Two-electron density-matrix bounds for the formylperoxy radical (OOCHO) with its O1–O2–C–O3 dihedral at 30°, (7e, 5o)

The model geometry is planar Cs, with these bond lengths in Å: O1–O2 1.30; C–O2 1.40; C–O3 1.18; C–H 1.10. Angles: O3–C–O2 125°, O1–O2–C 114°, H–C–O2 106°. Dihedral: O3–C–O2–O1 0°. From there the two halves turn rigidly about C–O2, until the dihedral O1–O2–C–O3 is 30°. H is the Coulomb Hamiltonian of 7 electrons in the 5 natural orbitals of a doublet CASSCF/def2-SVP solution, with 12 inner orbitals kept full. This finite model is defined by its integrals in double precision, and its lower bounds say nothing about the continuum.

Orbitals (main atomic weights):
1: π(O1–O2, C–O2); O2 2p 83%, O1 2p 10%
2: nonbonding; O3 2s 39%, O3 2p 38%
3: π(C–O3); O3 2p 64%, C 2p 34%
4: O1 2p
5: π*(C–O3); C 2p 59%, O3 2p 34%

The determinant Φ with occupations |22210⟩ and unpaired spins up lies at −262.6813 hartree. E is H's lowest doublet eigenvalue, in millihartree (mEh) from there, and −E will be called the correlation energy. How closely does each positivity condition bound E, and what does it forbid?

Energy bounds are rounded outwards (lower ones down, upper ones up). The gaps and percentages that follow come from the printed numbers, and are rounded up where marked ≤ and down where marked ≥.

⟨H⟩ is linear in the one- and two-electron density matrices (the moments), so its minimum under conditions that every state obeys is a lower bound, here certified in interval arithmetic. The minimizing moments are called the optimum. With annihilators a, occupations n = a†a and their total N, ⟨B†B⟩ ≥ 0 for any linear combination B of monomials aa (D), a†a† (Q) or a†a (G). For aaa (T1) or a†aa (T2), the three-electron terms cancel in ⟨B†B + BB†⟩ ≥ 0. With S_z = S = 1/2, the sum rules are ⟨X(N↑ − 4)⟩ = ⟨X(N↓ − 3)⟩ = ⟨XS₊⟩ = 0 for X = 1 or a†a. They fix 6 ↑↑, 12 ↑↓ and 3 ↓↓ electron pairs, and 0, 2 and 1 hole pairs. The 465 distinct moments fill blocks of these sizes.
operators | size
D, Q, ΔS_z = 0 | 25
D, Q, ΔS_z = ±1 | 10
G, ΔS_z = 0 | 50
G, ΔS_z = ±1 | 25
T1, ΔS_z = ±1/2 | 50
T1, ΔS_z = ±3/2 | 10
T2, ΔS_z = ±1/2 | 175
T2, ΔS_z = ±3/2 | 50

H couples Φ by V = 177 mEh to a function with occupations |22012⟩ that lies Δ = 940 above it, so those two alone reach about Δ/2 − √(V² + Δ²/4) = −32. Full CI (40 doublet functions) gives a state Ψ with the leading weights |22210⟩ 0.965, |22012⟩ 0.032, |20212⟩ 0.0012, |22021⟩ 0.00063, |22102⟩ 0.00023, |02221⟩ 0.00022 and occupations 1.999, 1.998, 1.935, 1.001, 0.068. Ψ proves E ≤ −35.8826 and is numerically exact, so a lower bound's gap to that is its own slack. Among cheaper upper bounds, CISD (32 functions) gives −35.859, with excitations counted by orbital occupations.

In the ladder, Pauli caps each spin orbital at one electron. An eigenvalue is the least value of a condition's mean square over B with coefficients of norm 1, and the last column has those below −10⁻⁵ of the next two conditions, at each optimum.
conditions | E ≥ | gap | gap over −E | seconds | eigenvalues
D | −3475 | 3439.1174 | 9584% | 0.3 | Q −2.5, G −8.9
D+Pauli | −2926 | 2890.1174 | 8054% | 0.3 | Q −1.0, G −4.7
DQ | −37.779 | 1.8964 | 5.3% | 0.3 | G −0.023, T1 −0.023
DG | −39.19 | 3.3074 | 9.2% | 0.4 | Q −0.024, T1 −0.023
DQG | −35.8981 | 0.0155 | 0.043% | 0.6 | T1 −0.00007, T2 −0.00012
DQG+T1 | −35.8847 | 0.0021 | 0.0059% | 0.6 | T2 −0.00003
DQG+T2 | −35.8827 | 0.0001 | ≤ 0.00028% | 1.8 | –
DQG+T1+T2 | −35.8827 | 0.0001 | ≤ 0.00028% | 2.1 | –

D alone lets orbital 2 [nonbonding] hold 3.49 electrons, and Pauli closes 16% of the D gap.

The D+Pauli optimum violates Q, for example on orbital 2 [nonbonding]. For B = a†₂↑a†₂↓, B†B = (1−n₂↑)(1−n₂↓) = 1 − n₂↑ − n₂↓ + n₂↑n₂↓ has the mean 0.001 in Ψ, but −0.997 in that optimum. In all, Q closes 99.9% of the D+Pauli gap. Imposing this inequality alone gives E ≥ −2589, or 12% of the gain from Q.

The DQ optimum violates G, for example on orbitals 1 [π(O1–O2, C–O2)], 3 [π(C–O3)], 4 [O1 2p] and 5 [π*(C–O3)]. Take B₁ = a†₅↓a₃↓, B₂ = a†₃↑a₅↑ and B₃ = a†₁↓a₄↓.
rounded mean of | Ψ | DQ
B₁†B₁ = n₃↓(1−n₅↓) = n₃↓ − n₃↓n₅↓ | 0.966 | 0.965
B₂†B₂ = (1−n₃↑)n₅↑ = n₅↑ − n₃↑n₅↑ | 0.033 | 0.033
B₃†B₃ = (1−n₁↓)n₄↓ = n₄↓ − n₁↓n₄↓ | 0.000 | 0.005
B₁†B₂ = a†₃↓a₅↓a†₃↑a₅↑ = a†₃↑a†₃↓a₅↓a₅↑ | −0.175 | −0.176
B₁†B₃ = a†₃↓a₅↓a†₁↓a₄↓ = a†₁↓a†₃↓a₅↓a₄↓ | −0.009 | −0.063
B₂†B₃ = a†₅↑a₃↑a†₁↓a₄↓ = −a†₁↓a†₅↑a₄↓a₃↑ | 0.002 | −0.002
For B = B₁ + 3B₂ + 3B₃, the last column gives ⟨B†B⟩ = 0.965 + 9×0.033 + 9×0.005 − 6×0.176 − 6×0.063 − 18×0.002 = −0.163, against 0.195 in Ψ. In all, G closes 99.2% of the DQ gap. Imposing this 3×3 block alone gives E ≥ −37.139, or 34% of the gain from G. All of G on these 4 orbitals gives E ≥ −36.0415, or 92% of that gain.

The DG optimum violates Q, for example on orbitals 2 [nonbonding], 3 [π(C–O3)] and 5 [π*(C–O3)]. Take B₁ = a†₅↑a†₅↓, B₂ = a†₃↑a†₃↓ and B₃ = a†₂↑a†₂↓.
rounded mean of | Ψ | DG
B₁†B₁ = (1−n₅↑)(1−n₅↓) = 1 − n₅↑ − n₅↓ + n₅↑n₅↓ | 0.965 | 0.959
B₂†B₂ = (1−n₃↑)(1−n₃↓) = 1 − n₃↑ − n₃↓ + n₃↑n₃↓ | 0.032 | 0.028
B₃†B₃ = (1−n₂↑)(1−n₂↓) = 1 − n₂↑ − n₂↓ + n₂↑n₂↓ | 0.001 | −0.001
B₁†B₂ = a₅↓a₅↑a†₃↑a†₃↓ = a†₃↑a†₃↓a₅↓a₅↑ | −0.175 | −0.178
B₁†B₃ = a₅↓a₅↑a†₂↑a†₂↓ = a†₂↑a†₂↓a₅↓a₅↑ | −0.033 | −0.061
B₂†B₃ = a₃↓a₃↑a†₂↑a†₂↓ = a†₂↑a†₂↓a₃↓a₃↑ | 0.006 | −0.003
The last column's −0.001 for B₃ is already impossible, and the cross terms make it worse. For B = B₁ + 3B₂ + 3B₃, ⟨B†B⟩ = 0.959 + 9×0.028 − 9×0.001 − 6×0.178 − 6×0.061 − 18×0.003 = −0.286, against 0.122 in Ψ. In all, Q closes 99.5% of the DG gap. Imposing this 3×3 block alone gives E ≥ −36.915, or 69% of the gain from Q. All of Q on these 3 orbitals gives E ≥ −36.691, or 76% of that gain.

The DQG optimum violates T1, for example on orbitals 1 [π(O1–O2, C–O2)], 3 [π(C–O3)], 4 [O1 2p] and 5 [π*(C–O3)]. Take B₁ = a₄↑a₃↓a₁↓, B₂ = a₅↓a₅↑a₁↓ and B₃ = a₅↑a₄↓a₁↓ (braces are anticommutators).
rounded mean of | Ψ | DQG
{B₁†, B₁} = n₁↓n₃↓n₄↑ + (1−n₁↓)(1−n₃↓)(1−n₄↑) = 1 − n₁↓ − n₃↓ − n₄↑ + n₁↓n₃↓ + n₁↓n₄↑ + n₃↓n₄↑ | 0.966662 | 0.966667
{B₂†, B₂} = n₁↓n₅↑n₅↓ + (1−n₁↓)(1−n₅↑)(1−n₅↓) | 0.033172 | 0.033170
{B₃†, B₃} = n₁↓n₄↓n₅↑ + (1−n₁↓)(1−n₄↓)(1−n₅↑) | 0.000719 | 0.000691
{B₁†, B₂} = [n₁↓ + (1−n₁↓)]a†₃↓a†₄↑a₅↓a₅↑ = a†₃↓a†₄↑a₅↓a₅↑ | 0.014813 | 0.014882
{B₁†, B₃} = [n₁↓ + (1−n₁↓)]a†₃↓a†₄↑a₅↑a₄↓ = a†₃↓a†₄↑a₅↑a₄↓ | −0.007597 | −0.007017
{B₂†, B₃} = −[n₁↓n₅↑ − (1−n₁↓)(1−n₅↑)]a†₅↓a₄↓ = (1 − n₁↓ − n₅↑)a†₅↓a₄↓ | −0.004753 | −0.004752
For B = B₁ + 19B₂ + 134B₃, the last column gives ⟨B†B + BB†⟩ = 0.966667 + 361×0.033170 + 17956×0.000691 + 38×0.014882 − 268×0.007017 − 5092×0.004752 = −0.163591, against 0.176740 in Ψ. In all, T1 closes 86% of the DQG gap. Imposing this 3×3 block alone gives E ≥ −35.8972, or 6.7% of the gain from T1. All of T1 on these 4 orbitals gives E ≥ −35.8915, or 49% of that gain.

The DQG optimum violates T2, for example on orbitals 1 [π(O1–O2, C–O2)] and 4 [O1 2p]. For B = a†₁↑a₄↓a₁↓, {B†, B} = (1−n₁↑)n₁↓n₄↓ + n₁↑(1−n₁↓)(1−n₄↓) = n₁↑ − n₁↑n₁↓ − n₁↑n₄↓ + n₁↓n₄↓ has the mean 0.000028 in Ψ, but −0.000012 in that optimum. In all, T2 closes 99.4% of the DQG gap. Imposing this inequality alone gives E ≥ −35.8975, or 3.9% of the gain from T2. All of T2 on these 2 orbitals gives E ≥ −35.8943, or 25% of that gain.

T2 closes 95% of the DQG+T1 gap. Its eigenvalue −0.00003 at that optimum belongs to B = 0.37 a†₃↑a₅↑a₁↓ − 0.34 a†₅↑a₄↓a₃↑ − 0.33 a†₅↓a₄↓a₃↓ − 0.30 n₁↓a₄↓ + 0.28 a†₅↓a₄↓a₂↓ + …

The optima's moments, here and above, are uncertified. In this selection, n with no arrow counts both spins.
rounded mean of | Ψ | DQG+T1+T2 | DQG+T1 | DQG | DQ
n₁ | 1.999 | 1.999 | 1.999 | 1.999 | 1.995
n₂ | 1.998 | 1.998 | 1.998 | 1.998 | 1.997
n₃ | 1.935 | 1.935 | 1.935 | 1.935 | 1.934
n₄ | 1.001 | 1.001 | 1.001 | 1.001 | 1.005
n₅ | 0.068 | 0.068 | 0.068 | 0.068 | 0.069
a†₅↑a†₅↓a₃↓a₃↑ | −0.175 | −0.175 | −0.175 | −0.175 | −0.176
a†₅↑a†₅↓a₂↓a₂↑ | −0.033 | −0.033 | −0.033 | −0.033 | −0.036
a†₅↑a†₅↓a₁↓a₁↑ | −0.011 | −0.011 | −0.011 | −0.011 | −0.019

So −35.8827 ≤ E ≤ −35.8826. CISD provably holds at least 35.859/35.8981 ≥ 99.8% of the correlation energy by DQG, and 35.859/35.8827 ≥ 99.9% by DQG+T1+T2.